Which operators carry a lower bound: 6 electrons in 5 orbitals of triplet alanine

Triplet alanine (C₃H₇NO₂, SMILES CC(N)C(=O)O, with its heavy atoms numbered from the left). Bond lengths in Å: C2–C4 1.70. We keep 6 electrons in 5 localized ROHF/6-31G* orbitals of the triplet, and freeze the other 42. Filled in the mean field: 1 = sp(O5), 2 = σ(C2–C4). Half filled: 3 = p(O5), 4 = sp(C4). Empty: 5 = σ*(C2–C4).

Let a_p and b_p remove an up and a down electron from orbital p, and E_pq = a_p†a_q + b_p†b_q. Then H = Σ h_pq E_pq + ½ Σ (pq|rs) (E_pq E_rs − δ_qr E_ps) is defined by these rounded integrals, with h_pq = h_qp and (pq|rs) = (qp|rs) = (rs|pq). Any others are set to zero. That can drop small repulsion integrals, apart from their mean field, which we add to h. With that and the rounding, this H is only a model of the active space. Energies are in millihartree.
h11 = −3360, h22 = −2644, h33 = −2847, h44 = −2180, h55 = −1742, h12 = −10, h13 = 35, h14 = −9, h15 = −11, h23 = 250, h24 = −41, h25 = 222, h34 = −43, h35 = 174, h45 = −46
(11|11) = 886, (11|22) = 305, (11|33) = 675, (11|44) = 331, (11|55) = 274, (22|22) = 611, (22|33) = 369, (22|44) = 436, (22|55) = 560, (33|33) = 673, (33|44) = 357, (33|55) = 334, (44|44) = 564, (44|55) = 417, (55|55) = 572
(12|12) = 8, (13|13) = 99, (14|14) = 18, (15|15) = 6, (23|23) = 67, (24|24) = 36, (25|25) = 131, (34|34) = 7, (35|35) = 30, (45|45) = 32
(11|12) = 11, (11|14) = 28, (11|15) = −4, (11|23) = −126, (11|25) = −21, (11|34) = 5, (11|35) = −83, (11|45) = 26, (22|12) = −8, (22|13) = −17, (22|14) = −5, (22|15) = 10, (22|23) = 73, (22|24) = −7, (22|25) = −46, (22|34) = −5, (22|35) = 5, (22|45) = −26, (33|12) = 4, (33|14) = 10, (33|23) = −109, (33|24) = −4, (33|25) = −24, (33|34) = 5, (33|35) = −70, (33|45) = 18, (44|12) = −6, (44|13) = −2, (44|14) = −20, (44|23) = 11, (44|24) = 52, (44|25) = −94, (44|34) = 10, (44|35) = −28, (44|45) = 17, (55|12) = −7, (55|13) = −12, (55|14) = −5, (55|15) = 7, (55|23) = 75, (55|24) = −19, (55|25) = −13, (55|34) = −9, (55|35) = 21, (55|45) = −23
(12|13) = −25, (12|15) = 4, (12|23) = −4, (12|25) = 5, (13|15) = −20, (13|23) = −2, (13|24) = 2, (13|34) = −2, (13|45) = 4, (14|15) = 3, (14|23) = −4, (14|24) = −6, (14|25) = 4, (14|35) = −2, (15|23) = 2, (15|25) = −2, (15|45) = −2, (23|24) = −5, (23|25) = 11, (23|34) = −5, (23|35) = 30, (23|45) = −20, (24|25) = −27, (24|34) = 7, (24|35) = −11, (24|45) = −7, (25|34) = −10, (25|35) = 43, (25|45) = −30, (34|35) = −4, (35|45) = −15

E₀ is the lowest energy of this finite-basis H for 6 electrons with total spin 1. ⟨H⟩ is linear in the moments γ_pq = ⟨E_pq⟩ and Γ(pq|rs) = ⟨E_pq E_rs⟩ − δ_qr γ_ps, the spin-free one- and two-electron reduced density matrices (RDMs). As H is real, we can take the state to be real, with γ_pq = γ_qp and Γ(pq|rs) = Γ(rs|pq) = Γ(qp|sr). Minimizing ⟨H⟩ over all values of the moments that meet a chosen set of necessary conditions is a semidefinite program, and gives a lower bound (the variational 2-RDM method, or bootstrap).

Our operators are the excitations E_pq, the triplet excitations M_pq = √6 b_p†a_q, the singlet pairs S_pq = b_q a_p + b_p a_q, the triplet pairs T_pq = √6 a_q a_p, the hole pairs S† and T†, and c_p = √2 a_p and c†. The square roots only clear fractions. Averaging a state over all directions of its spin leaves γ and Γ unchanged, so we always do so, for trial states too. Then γ and Γ determine the averages of our operators' products. Normal ordering gives
⟨M_pq†M_rs⟩ = 3δ_pr γ_qs − Γ(qp|rs) − 2Γ(qs|rp)
⟨S_pq†S_rs⟩ = Γ(pr|qs) + Γ(ps|qr)

The N-representability conditions that we impose are:
- Sum rules, two for the number of electrons and one for the total spin: Σ γ_pp = 6, Σ_r Γ(pq|rr) = 5γ_pq and Σ Γ(pq|qp) = −10.
- Box bounds: 0 ≤ γ_pp ≤ 2, 0 ≤ Γ(pp|qq) ≤ 4, and any other γ is within ±1 and Γ within ±2.
- ⟨A†A⟩ ≥ 0 for each single operator A above.
- The square O†O has ⟨O†O⟩ ≥ 0 for every real combination O of the operators in a chosen basis, so that their moment matrix ⟨A†B⟩ is positive semidefinite. It has a block for each type of operator, and the constant 1 counts as type E. Complete blocks give the P (S, T), Q (S†, T†) and G (E, M) conditions.

This H is small enough to diagonalize, so we do that first. To make a trial state, we take the main kets of the exact lowest state, and optimize and round their amplitudes. This trial state, which we don't normalize, gives an upper bound. In its kets, pq creates the singlet pair a_p†b_q† + a_q†b_p†, pp creates a_p†b_p†, and a lone p creates a_p†.
ψ = 100|11 22 3 4⟩ − 9|11 55 3 4⟩ + 5|11 23 4 5⟩ + 4|11 55 2 4⟩ − 3|11 33 2 5⟩ + 3|11 55 2 3⟩ − 2|11 22 4 5⟩ + 2|11 24 3 5⟩ − 2|11 44 3 5⟩ − |11 25 3 4⟩ − |11 33 4 5⟩ + |22 33 4 5⟩
Its energy is U ≈ −10599.452, and its correlation energy, counted from its first ket, is 17.5. The orbitals hold 2.00, 1.98, 1.00, 1.00 and 0.03 electrons, each rounded separately. By the gap we mean U minus the lower bound, and by a gain or loss a rise or fall of the lower bound. We also use E₀ to judge our progress and decide when to stop.

We start with all 111 operators in the basis. The bound is then −10602.143, and the gap is 2.691. Adding the T1 and T2 conditions as well, ⟨O†O + OO†⟩ ≥ 0 for every cubic O, would leave 0.385. The question is which of our operators the bound needs, if we let the gap grow to a limit of about 13.34. Choices are made before rounding, and ties or very near ties are broken arbitrarily. Gains, losses and computed bounds follow from the rounded gaps, so a very small gain or loss shows as zero. Moments, matrix entries, weights and other diagnostics are each rounded from unrounded values, so they can disagree in the last digits, or show as zero when small. Numbers are computed in floating point unless they are called proved. Proved bounds are rounded outwards, and the windows between them come from the printed numbers, as do percentages. By the minimizer we mean the optimal moments, taken near their analytic centre if they aren't unique.

Leaving aside the smallest blocks:
block | operators | gap without it | gap with no other block
E | 26 | 23.81 | 44.6
M | 25 | 7.49 | 542
S | 15 | 4.89 | 2510
S† | 15 | 19.65 | 2178
T | 10 | 2.691 | 7975
T† | 10 | 2.870 | 7339

The dual solution is a certificate: it writes ⟨H⟩ as the bound plus nonnegative terms, such as weighted squares. A term's slack is its value in ψ, so the slacks add up to the gap and show where the bound, or ψ, falls short. In a tight certificate, an operator's square can therefore have a large weight only if the operator nearly annihilates ψ. A certificate's split into squares isn't unique, so squares that we quote in different places can come from different splits.

These are some of the certificate's main squares:
weight | operator | slack
172 | M25 + 0.19 M35 − 0.13 M45 + 0.12 M22 + … | 0.73
154 | S25 + 0.48 S35 − 0.2 S45 + 0.17 S55 + … | 0.05
97 | E22 + 0.99 E55 + 0.44 E23 − 1.77 + … | 0.15
90 | S33† − 0.67 S23† + 0.15 S34† + 0.13 S22† + … | 0.07
52 | E25 + 0.59 E14 − 0.55 E44 − 0.33 E12 + … | 0.13
18 | S24† + 0.71 S23† + 0.64 S22† + 0.33 S44† + … | 0.17
13 | S55 + 0.64 S33 + 0.36 S44 − 0.29 S34 + … | 0.02
Since M25 puts an electron into the nearly full σ(C2–C4), it nearly annihilates ψ, and its square averages to only 0.065 there.
Since S25 takes an electron from the nearly empty σ*(C2–C4), it nearly annihilates ψ, and its square averages to only 0.0031 there.
The sum E22 + E55 counts the electrons in σ(C2–C4) and σ*(C2–C4) together, and that number fluctuates much less than its parts: its variance is 0.0034 in ψ, against 0.040 for E22 alone.

We first remove the whole of blocks T, c and c†, which leaves a gap of 2.691. We then try removing each operator in turn, and drop E11, M12, M14, M21, M41, S12, S13, S14, S15, T14†, T24†, T34†, T35† and T45†, which add little. That leaves a gap of 2.757. From here we remove one operator at a time. Removing an operator is like adding an infinite ε to its diagonal entry in the moment matrix. As ε grows, the bound falls at the rate Z, the operator's diagonal entry in the certificate's Gram matrix. But Z shrinks as other operators take over, at first over the range r = −Z/(dZ/dε). So Zr is a rough guide to the loss. It is usually too low, and far too low if the others can't take over fully. One extra solve gives Z and r for every operator, from the interior-point solver's Hessian on the central path at a barrier weight of gap/200. The first time, we try every removal by solving again. After that we try the four with the least Zr, five at random, and those that lost least when last tried. We take the one that loses least, and the tables show it with a random sample of the others that we tried.

Next we remove these, with the gap after each: T25† → 2.760; E33 → 2.767; M31 → 2.780; S11 → 2.792; T23† → 2.806; E41 → 2.825; E21 → 2.851.

With 70 operators left, the gap is 2.851. We try 11 removals, and show 6.
operator | Z | r | Zr | loss
E31 | 0.094 | 0.59 | 0.055 | 0.050
E51 | 0.023 | 1.2 | 0.028 | 0.032
M22 | 5.8 | 0.011 | 0.064 | 0.107
M23 | 0.84 | 0.032 | 0.027 | 0.029
S15† | 41 | 0.0029 | 0.12 | 0.26
S25† | 114 | 0.0016 | 0.18 | 0.57
We remove M23, which moves an electron from p(O5) to σ(C2–C4) and flips its spin.

With 69 operators left, the gap is 2.880. We try 10 removals, and show 7.
operator | Z | r | Zr | loss
E31 | 0.10 | 0.59 | 0.059 | 0.050
E51 | 0.023 | 1.2 | 0.028 | 0.031
M13 | 5.6 | 0.0042 | 0.024 | 0.072
M22 | 4.6 | 0.011 | 0.051 | 0.096
M51 | 0.0089 | 5.4 | 0.048 | 0.083
S24 | 0.20 | 0.40 | 0.080 | 0.086
S45 | 23 | 0.0068 | 0.16 | 0.16
We remove E51, which moves an electron from sp(O5) to σ*(C2–C4).

With 68 operators left, the gap is 2.911. We try 12 removals, and show 7.
operator | Z | r | Zr | loss
E31 | 0.10 | 0.59 | 0.059 | 0.059
E34 | 11 | 0.0056 | 0.062 | 0.12
M11 | 11 | 0.0036 | 0.040 | 0.064
M13 | 6.0 | 0.0041 | 0.025 | 0.083
M32 | 0.022 | 3.1 | 0.068 | 0.14
M33 | 0.74 | 4.1 | 3.0 | 3.39
S44 | 7.1 | 0.0057 | 0.040 | 1.51
We remove E31, which moves an electron from sp(O5) to p(O5).

With 67 operators left, the gap is 2.970. We try 12 removals, and show 8.
operator | Z | r | Zr | loss
M11 | 9.0 | 0.0038 | 0.034 | 0.06
M13 | 5.7 | 0.0046 | 0.026 | 0.09
M35 | 4.7 | 0.037 | 0.17 | 0.43
M51 | 0.010 | 5.5 | 0.055 | 0.11
S23 | 0.34 | 0.28 | 0.10 | 0.10
S44 | 6.9 | 0.0059 | 0.041 | 1.50
S25† | 110 | 0.0013 | 0.14 | 16.27
T12† | 19 | 0.0075 | 0.14 | 0.18
We remove M11, which flips the spin in sp(O5).
The new minimizer has γ15 = −0.004 (0.000 in ψ; coefficient −22 in ⟨H⟩, counting every term with this moment). For A = M11, B = M22 and C = M15,
⟨A†A⟩ = 3γ11 − 3Γ(11|11) = 0
⟨A†B⟩ = −Γ(11|22) − 2Γ(12|21) = −0.0017, ⟨B†B⟩ = 3γ22 − 3Γ(22|22) = 0.004
⟨A†C⟩ = 3γ15 − 3Γ(11|15) = −0.0011, ⟨B†C⟩ = −2Γ(12|25) − Γ(15|22) = 0, ⟨C†C⟩ = 3γ55 − 2Γ(11|55) − Γ(15|51) = 0.002
So O = A + 0.4B + 0.3C has ⟨O†O⟩ = −0.0012, against 0.0032 in ψ.

With 66 operators left, the gap is 3.03. We try 10 removals, and show 8.
operator | Z | r | Zr | loss
1 | 804 | 0.00064 | 0.51 | 1.60
E43 | 3.0 | 0.022 | 0.066 | 0.19
M22 | 4.0 | 0.011 | 0.044 | 0.08
M33 | 0.73 | 4.2 | 3.1 | 3.38
S23 | 0.33 | 0.27 | 0.089 | 0.10
S24 | 0.20 | 0.41 | 0.082 | 0.09
S44 | 6.5 | 0.0062 | 0.040 | 1.50
T15† | 11 | 0.0041 | 0.045 | 0.12
We remove M22, which flips the spin in σ(C2–C4).
The new minimizer has Γ(13|22) = −0.030 (0.000 in ψ; coefficient −34 in ⟨H⟩). For A = M22, B = M13 and C = M24,
⟨A†A⟩ = 3γ22 − 3Γ(22|22) = 0.0003
⟨A†B⟩ = −2Γ(12|23) − Γ(13|22) = 0.0025, ⟨B†B⟩ = 3γ33 − 2Γ(11|33) − Γ(13|31) = 0.003
⟨A†C⟩ = 3γ24 − 3Γ(22|24) = 0.006, ⟨B†C⟩ = −2Γ(12|43) − Γ(13|42) = −0.001, ⟨C†C⟩ = 3γ44 − 2Γ(22|44) − Γ(24|42) = 0.05
So O = A − 0.5B − 0.1C has ⟨O†O⟩ = −0.0023, against 0.019 in ψ.

Next we remove these, with the gap after each: E53 → 3.18; T15† → 3.29.

With 63 operators left, the gap is 3.29. We try 10 removals, and show 7.
operator | Z | r | Zr | loss
E14 | 40 | 0.0047 | 0.19 | 0.47
M13 | 5.8 | 0.0045 | 0.026 | 0.11
M33 | 0.68 | 3.8 | 2.6 | 3.22
M51 | 0.011 | 4.8 | 0.053 | 0.09
M55 | 11 | 0.011 | 0.12 | 0.12
S24 | 0.28 | 0.61 | 0.17 | 0.26
S44 | 8.5 | 0.0049 | 0.042 | 1.62
We remove M51, which moves an electron from sp(O5) to σ*(C2–C4) and flips its spin. That makes S55† matter more: its loss rises from 0.60 to 12.48.

With 62 operators left, the gap is 3.38. We try 10 removals, and show 8.
operator | Z | r | Zr | loss
M13 | 3.7 | 0.0068 | 0.025 | 0.10
M32 | 0.021 | 3.4 | 0.071 | 0.16
M33 | 0.68 | 3.8 | 2.6 | 3.18
M53 | 0.41 | 3.1 | 1.3 | 1.41
M55 | 11 | 0.011 | 0.12 | 0.13
S34 | 7.2 | 0.0087 | 0.063 | 0.85
S35 | 43 | 0.029 | 1.2 | 0.92
S35† | 1.1 | 1.1 | 1.2 | 79.9
We remove M13, which moves an electron from p(O5) to sp(O5) and flips its spin.
The new minimizer has Γ(55|55) = 0.027 (0.021 in ψ) and Γ(15|53) = 0.0025 (0.0000 in ψ; coefficient 0 in ⟨H⟩). For A = M55, B = M13, C = M45 and D = M53,
⟨A†A⟩ = 3γ55 − 3Γ(55|55) = 0.0073
⟨A†B⟩ = −Γ(13|55) − 2Γ(15|53) = −0.0045, ⟨B†B⟩ = 3γ33 − 2Γ(11|33) − Γ(13|31) = 0.0045
⟨A†C⟩ = −3Γ(45|55) = 0.0123, ⟨B†C⟩ = −Γ(13|54) − 2Γ(14|53) = 0.0016, ⟨C†C⟩ = 3γ55 − 2Γ(44|55) − Γ(45|54) = 0.057
⟨A†D⟩ = 3γ35 − 3Γ(35|55) = 0.080, ⟨B†D⟩ = −Γ(13|35) − 2Γ(15|33) = 0.002, ⟨C†D⟩ = −3Γ(35|45) = 0.01, ⟨D†D⟩ = 3γ33 − 2Γ(33|55) − Γ(35|53) = 2.96
So O = A + 0.8B − 0.2C − 0.03D has ⟨O†O⟩ = −0.0023, against 0.015 in ψ.

Next we remove these, with the gap after each: E34 → 3.59; M55 → 3.70.

With 59 operators left, the gap is 3.70. We try 16 removals, and show 6.
operator | Z | r | Zr | loss
E43 | 3.3 | 0.020 | 0.066 | 0.34
E54 | 0.22 | 1.4 | 0.31 | 0.89
M24 | 1.6 | 0.045 | 0.072 | 0.11
S34 | 6.9 | 0.010 | 0.069 | 0.81
S14† | 19 | 0.0029 | 0.055 | 9.44
T12† | 20 | 0.0080 | 0.16 | 0.28
We remove M24, which moves an electron from sp(C4) to σ(C2–C4) and flips its spin.

Next we remove these, with the gap after each: M45 → 3.95; M32 → 4.16; M35 → 4.29; S24 → 4.55; S45 → 4.84; M15 → 5.07.

With 52 operators left, the gap is 5.07. We try 14 removals, and show 6.
operator | Z | r | Zr | loss
E43 | 3.9 | 0.023 | 0.090 | 8.60
E52 | 1.2 | 0.73 | 0.88 | 1.86
M25 | 151 | 0.25 | 38 | 5.71
S23 | 0.46 | 0.45 | 0.21 | 0.26
S34 | 7.4 | 0.013 | 0.10 | 1.81
S11† | 179 | 0.036 | 6.4 | 485
We remove S23, which takes a singlet pair from σ(C2–C4) and p(O5).
The new minimizer has Γ(35|55) = −0.003 (0.004 in ψ; coefficient 42 in ⟨H⟩) and Γ(25|35) = −0.061 (−0.039 in ψ; coefficient 86 in ⟨H⟩). For A = S35, B = S55, C = S23 and D = S22,
⟨A†A⟩ = Γ(33|55) + Γ(35|53) = 0.013
⟨A†B⟩ = 2Γ(35|55) = −0.007, ⟨B†B⟩ = 2Γ(55|55) = 0.062
⟨A†C⟩ = Γ(23|35) + Γ(25|33) = −0.081, ⟨B†C⟩ = 2Γ(25|35) = −0.121, ⟨C†C⟩ = Γ(22|33) + Γ(23|32) = 0.99
⟨A†D⟩ = 2Γ(23|25) = −0.05, ⟨B†D⟩ = 2Γ(25|25) = −0.39, ⟨C†D⟩ = 2Γ(22|23) = −0.01, ⟨D†D⟩ = 2Γ(22|22) = 3.94
So O = A + 0.9B + 0.2C + 0.1D has ⟨O†O⟩ = −0.027, against 0.020 in ψ.

Next we remove these, with the gap after each: S22 → 5.62; M43 → 6.03; S25 → 6.48.

With 48 operators left, the gap is 6.48. We try 10 removals, and show 6.
operator | Z | r | Zr | loss
E13 | 79 | 0.0083 | 0.66 | 35.0
E24 | 12 | 0.011 | 0.13 | 8.94
E43 | 3.9 | 0.030 | 0.12 | 10.03
M52 | 1.6 | 7.7 | 12 | 7.85
S35 | 5.5 | 0.020 | 0.11 | 0.66
T12† | 39 | 0.010 | 0.39 | 0.79
We remove S35, which takes a singlet pair from p(O5) and σ*(C2–C4). That makes the constant matter more: its loss rises from 4.62 to 10.46.
The new minimizer has Γ(34|54) = −0.066 (0.00 in ψ; coefficient 0 in ⟨H⟩), Γ(33|55) = 0.03, Γ(35|53) = −0.01 and Γ(44|44) = 0.00. For O = S44 + 0.9 S35,
⟨O†O⟩ = 2Γ(44|44) + 0.81[Γ(33|55) + Γ(35|53)] + 3.6Γ(34|54) = 0.00 + 0.02 − 0.24 = −0.22, against 0.012 in ψ.

Next we remove these, with the gap after each: S34 → 7.87; M44 → 8.54.

With 45 operators left, the gap is 8.54. We try 11 removals, and show 8.
operator | Z | r | Zr | loss
E22 | 134 | 0.028 | 3.8 | 9.81
M34 | 0.22 | 2.2 | 0.48 | 0.93
S44 | 12 | 0.020 | 0.24 | 1.42
S55 | 5.8 | 0.16 | 0.93 | 3.23
S12† | 54 | 0.019 | 1.0 | 9.06
S14† | 44 | 0.0041 | 0.18 | 22.9
S25† | 112 | 0.0016 | 0.18 | 17.01
T12† | 40 | 0.013 | 0.52 | 0.99
We remove M34, which moves an electron from sp(C4) to p(O5) and flips its spin.

Next we remove these, with the gap after each: T12† → 10.19; T13† → 10.19.

With 42 operators left, the gap is 10.19. We try 12 removals, and show 5.
operator | Z | r | Zr | loss
E32 | 1.4 | 0.93 | 1.3 | 2.33
E42 | 1.1 | 1.0 | 1.1 | 1.86
E43 | 12 | 0.025 | 0.30 | 19.9
M42 | 0.18 | 2.8 | 0.50 | 1.16
M54 | 0.16 | 3.0 | 0.48 | 0.99
We remove M54, which moves an electron from sp(C4) to σ*(C2–C4) and flips its spin.

Next we remove these, with the gap after each: M42 → 12.13; S44 → 13.30.

Every removal that we try now would take the gap past our limit, so we stop. A check of all the removals shows that the cheapest, of M33, would raise it to 14.30. We end with these 39 operators, for which the bound is −10612.75 and the gap is 13.30:
Complete blocks: S†
Block E: all but E11, E21, E31, E33, E34, E41, E51 and E53
Block M: M25, M33, M52, M53
Block S: S33, S55

Losses don't add. Two operators that can stand in for each other lose more together than the sum, and two that need each other lose less. We try a random 40 of the 507 pairs that share an orbital or a block. These are the three that lose most relative to the sum, the two that lose least, and three more at random:
A | B | without A | without B | without both
E32 | S24† | 2.60 | 3.97 | 29.1
E35 | S33† | 101.3 | 230.3 | 560
E43 | E45 | 22.1 | 49.6 | 127.0
E44 | S24† | 27.0 | 3.97 | 230.0
E55 | S45† | 125.5 | 21.0 | 289
M25 | M33 | 2.98 | 1.00 | 2.98
S33 | S55 | 1.77 | 1.77 | 1.77
S12† | S23† | 7.85 | 103.7 | 223.3

The sum-of-squares certificate for the conditions that we chose, rounded to rational numbers and verified in exact arithmetic, proves E₀ ≥ −10612.75. These are some of its main squares:
weight | operator | slack
222 | E55 + 0.91 E22 + 0.47 E23 − 2.21 + … | 0.8
190 | E25 − 0.29 E44 + 0.2 E35 + 0.32 + … | 2.0
97 | S23† − 0.37 S33† + 0.1 S44† + 0.1 S35† + … | 0.8
92 | S24† − 0.17 S15† + 0.15 S44† − 0.09 S35† + … | 1.2
90 | M25 − 0.11 M52 − 0.09 M53 − 0.06 M33 | 1.6
67 | E35 + 0.22 E44 − 0.22 E14 − 0.19 + … | 1.1
The sum E22 + E55 counts the electrons in σ(C2–C4) and σ*(C2–C4) together, and that number fluctuates much less than its parts: its variance is 0.0034 in ψ, against 0.046 for E55 alone.

With the trial state, we have proved −10612.75 ≤ E₀ ≤ −10599.45, a window of 13.30, or 76% of ψ's correlation energy. Our earlier diagonalization gave E₀ ≈ −10599.81, so the lower bound is off by 12.94 and the upper by 0.36.